The cost of spin 11 in Cu⁷⁺

In atomic units and in the continuum, 22 electrons around a fixed charge 29 have H = Σ (pᵢ²/2 − 29/rᵢ) + Σ 1/rᵢⱼ, with 231 pairs. E is the lowest energy, and E′ the lowest with 22 spins up and 0 down (total spin 11). Bound Δ = E′ − E.

Final and intermediate bounds are rounded outwards (lower ones down, upper ones up), with their coefficients rounded in the safe direction. Percentages come from the printed numbers.

1. Bare shells. Each spin has n² places at −841/(2n²). Freely filled, the shells hold 2, 8, 12. At spin 11 they hold 1, 4, 9, 8 up. Without repulsion,
E ≥ −(841/2)·(2 + 8/4 + 12/9) = −6728/3 ≥ −2243,
E′ ≥ −(841/2)·(1 + 4/4 + 9/9 + 8/16) = −5887/4 ≥ −1472.

2. Screened shells. Let v = δ/(e^(δr) − 1). Lowering the centrifugal 1/r² to v² + δv makes −29v solvable (Eckart), with levels −(29/n − nδ/2)²/2 for all ℓ < n. Once n²δ ≥ 58 a level counts as 0, which is higher. The two fillings give at least
S = −(29 − δ/2)² − 4(29/2 − δ)² − 6(29/3 − 3δ/2)² = −6728/3 + 319δ − 71δ²/4;
S′ = −(1/2)(29 − δ/2)² − 2(29/2 − δ)² − (9/2)(29/3 − 3δ/2)² − 4(29/4 − 2δ)² = −5887/4 + 319δ − 113δ²/4.
A cloud with potential Q(1/r − v) turns p²/2 − 29/r into Q/29 of the screened operator plus 1 − Q/29 of the bare one, and each is filled separately.

3. Onsager's inequality. The kernel (1 − e^(−μr))/r < 1/r is positive definite, and completing its square about a potential u(r)/r with u(0) = 0 gives Σ 1/rᵢⱼ ≥ Σ u(rᵢ)/rᵢ − ½∫(u′² + u″²/μ²)dr − 11μ. For u = Q(1 − rv) the integral term is Q²(δ + δ³/(5μ²))(15 − π²)/36, and (15 − π²)/36 < 1/7. Here and below, the rows show each energy's best Q from a scan of integers, and one other.
Q = 22, μ = 1.4δ: E ≥ (22/29)S − (7/29)·2243 − (484/7 + 484/(35·1.4²) + 22·1.4/2)δ ≥ −2243 + 150.4δ − 13.47δ², at least −1824 for δ = 5.6.
Q = 25, μ = 1.5δ: E ≥ (25/29)S − (4/29)·2243 − (625/7 + 625/(35·1.5²) + 22·1.5/2)δ ≥ −2243 + 161.2δ − 15.31δ², at least −1819 for δ = 5.3.
Q = 22, μ = 1.4δ: E′ ≥ (22/29)S′ − (7/29)·1472 − (484/7 + 484/(35·1.4²) + 22·1.4/2)δ ≥ −1472 + 150.4δ − 21.44δ², at least −1209 for δ = 3.5.
Q = 25, μ = 1.5δ: E′ ≥ (25/29)S′ − (4/29)·1472 − (625/7 + 625/(35·1.5²) + 22·1.5/2)δ ≥ −1472 + 161.2δ − 24.36δ², at least −1206 for δ = 3.3.

4. Trial states. For this bound, take the fillings 1s² 2p⁶ 2s² 3d¹⁰ 3s² and 1s¹ 2p³ 2s¹ 3d⁵ 3s¹ 3p³ 4f⁷ 4s¹, which needn't be the atom's own. Average over determinants and drop exchange. By Newton's theorem each pair repels by at most ⟨1/r⟩ of its later member, so each subshell sees a point charge Z* and can be hydrogenic. Within a nodeless one there is a further factor 1 − C(4n, 2n)/16ⁿ, at most 5/8 for 1s, 0.73 for 2p, 0.78 for 3d and 0.81 for 4f. Some combination of hydrogenic 1s, 2s, 3s and 4s is orthogonal to the 1s, 2s and 3s already chosen, and serves as 4s with energy at most −Z*²/32; likewise for 2s, 3s and 3p.
1s²: Z* = 29 − 5/16 = 28.6875, energy −2·28.6875²/2 ≤ −822
2p⁶: Z* = 29 − 2 − 2.5·0.73 = 25.175, energy −6·25.175²/8 ≤ −475
2s²: Z* = 29 − 8 − 0.5 = 20.5, energy −2·20.5²/8 ≤ −105
3d¹⁰: Z* = 29 − 10 − 4.5·0.78 = 15.49, energy −10·15.49²/18 ≤ −133
3s²: Z* = 29 − 20 − 0.5 = 8.5, energy −2·8.5²/18 ≤ −8.0
The sum gives E ≤ −1543.
1s¹ (1↑, 0↓): Z* = 29, energy −29²/2 ≤ −420
2p³ (3↑, 0↓): Z* = 29 − 1 − 0.73 = 27.27, energy −3·27.27²/8 ≤ −278
2s¹ (1↑, 0↓): Z* = 29 − 4 = 25, energy −25²/8 ≤ −78
3d⁵ (5↑, 0↓): Z* = 29 − 5 − 2·0.78 = 22.44, energy −5·22.44²/18 ≤ −139
3s¹ (1↑, 0↓): Z* = 29 − 10 = 19, energy −19²/18 ≤ −20
3p³ (3↑, 0↓): Z* = 29 − 11 − 1 = 17, energy −3·17²/18 ≤ −48
4f⁷ (7↑, 0↓): Z* = 29 − 14 − 3·0.81 = 12.57, energy −7·12.57²/32 ≤ −34
4s¹ (1↑, 0↓): Z* = 29 − 21 = 8, energy −8²/32 = −2
The sum gives E′ ≤ −1019.

Result: Δ ≥ 1543 − 1206 = 337 and Δ ≤ 1819 − 1019 = 800. So the ground state of Cu⁷⁺ has spin at most 10. The bare shells already prove this, with Δ ≥ 71. The interval from 337 to 800 is 60.1% as wide as the bare value of Δ, which step 1 puts at 2243 − 1472 = 771. A numerical mean field gives −1623 and −1087, so Δ ≈ 536 (uncertified).

Second case. The cost of spin 11 in U⁷⁰⁺. 22 electrons around a fixed charge 92 have H = Σ (pᵢ²/2 − 92/rᵢ) + Σ 1/rᵢⱼ, with 231 pairs.

1. Bare shells. Each spin has n² places at −4232/n². Freely filled, the shells hold 2, 8, 12. At spin 11 they hold 1, 4, 9, 8 up. Without repulsion,
E ≥ −4232·(2 + 8/4 + 12/9) = −67712/3 ≥ −22571,
E′ ≥ −4232·(1 + 4/4 + 9/9 + 8/16) = −14812.

2. Screened shells. The two fillings give at least
S = −(92 − δ/2)² − 4(46 − δ)² − 6(92/3 − 3δ/2)² = −67712/3 + 1012δ − 71δ²/4;
S′ = −(1/2)(92 − δ/2)² − 2(46 − δ)² − (9/2)(92/3 − 3δ/2)² − 4(23 − 2δ)² = −14812 + 1012δ − 113δ²/4.

3. Onsager's inequality. The kernel (1 − e^(−μr))/r < 1/r is positive definite, and completing its square about a potential u(r)/r with u(0) = 0 gives Σ 1/rᵢⱼ ≥ Σ u(rᵢ)/rᵢ − ½∫(u′² + u″²/μ²)dr − 11μ.
Q = 22, μ = 1.4δ: E ≥ (11/46)S − (35/46)·22571 − (484/7 + 484/(35·1.4²) + 22·1.4/2)δ ≥ −22571 + 150.4δ − 4.245δ², at least −21240 for δ = 18.
Q = 25, μ = 1.5δ: E ≥ (25/92)S − (67/92)·22571 − (625/7 + 625/(35·1.5²) + 22·1.5/2)δ ≥ −22571 + 161.2δ − 4.824δ², at least −21225 for δ = 17.
Q = 22, μ = 1.4δ: E′ ≥ (11/46)S′ − (35/46)·14812 − (484/7 + 484/(35·1.4²) + 22·1.4/2)δ ≥ −14812 + 150.4δ − 6.756δ², at least −13976 for δ = 11.
Q = 24, μ = 1.4δ: E′ ≥ (6/23)S′ − (17/23)·14812 − (576/7 + 576/(35·1.4²) + 22·1.4/2)δ ≥ −14812 + 157.9δ − 7.370δ², at least −13967 for δ = 11.

4. Trial states.
1s²: Z* = 92 − 5/16 = 91.6875, energy −2·91.6875²/2 ≤ −8406
2p⁶: Z* = 92 − 2 − 2.5·0.73 = 88.175, energy −6·88.175²/8 ≤ −5831
2s²: Z* = 92 − 8 − 0.5 = 83.5, energy −2·83.5²/8 ≤ −1743
3d¹⁰: Z* = 92 − 10 − 4.5·0.78 = 78.49, energy −10·78.49²/18 ≤ −3422
3s²: Z* = 92 − 20 − 0.5 = 71.5, energy −2·71.5²/18 ≤ −568
The sum gives E ≤ −19970.
1s¹ (1↑, 0↓): Z* = 92, energy −92²/2 = −4232
2p³ (3↑, 0↓): Z* = 92 − 1 − 0.73 = 90.27, energy −3·90.27²/8 ≤ −3055
2s¹ (1↑, 0↓): Z* = 92 − 4 = 88, energy −88²/8 = −968
3d⁵ (5↑, 0↓): Z* = 92 − 5 − 2·0.78 = 85.44, energy −5·85.44²/18 ≤ −2027
3s¹ (1↑, 0↓): Z* = 92 − 10 = 82, energy −82²/18 ≤ −373
3p³ (3↑, 0↓): Z* = 92 − 11 − 1 = 80, energy −3·80²/18 ≤ −1066
4f⁷ (7↑, 0↓): Z* = 92 − 14 − 3·0.81 = 75.57, energy −7·75.57²/32 ≤ −1249
4s¹ (1↑, 0↓): Z* = 92 − 21 = 71, energy −71²/32 ≤ −157
The sum gives E′ ≤ −13127.

Result: Δ ≥ 19970 − 13967 = 6003 and Δ ≤ 21225 − 13127 = 8098. So the ground state of U⁷⁰⁺ has spin at most 10. The bare shells already prove this, with Δ ≥ 5158. The interval from 6003 to 8098 is 27.0% as wide as the bare value of Δ, which step 1 puts at 22571 − 14812 = 7759. A numerical mean field gives −20374 and −13456, so Δ ≈ 6918 (uncertified).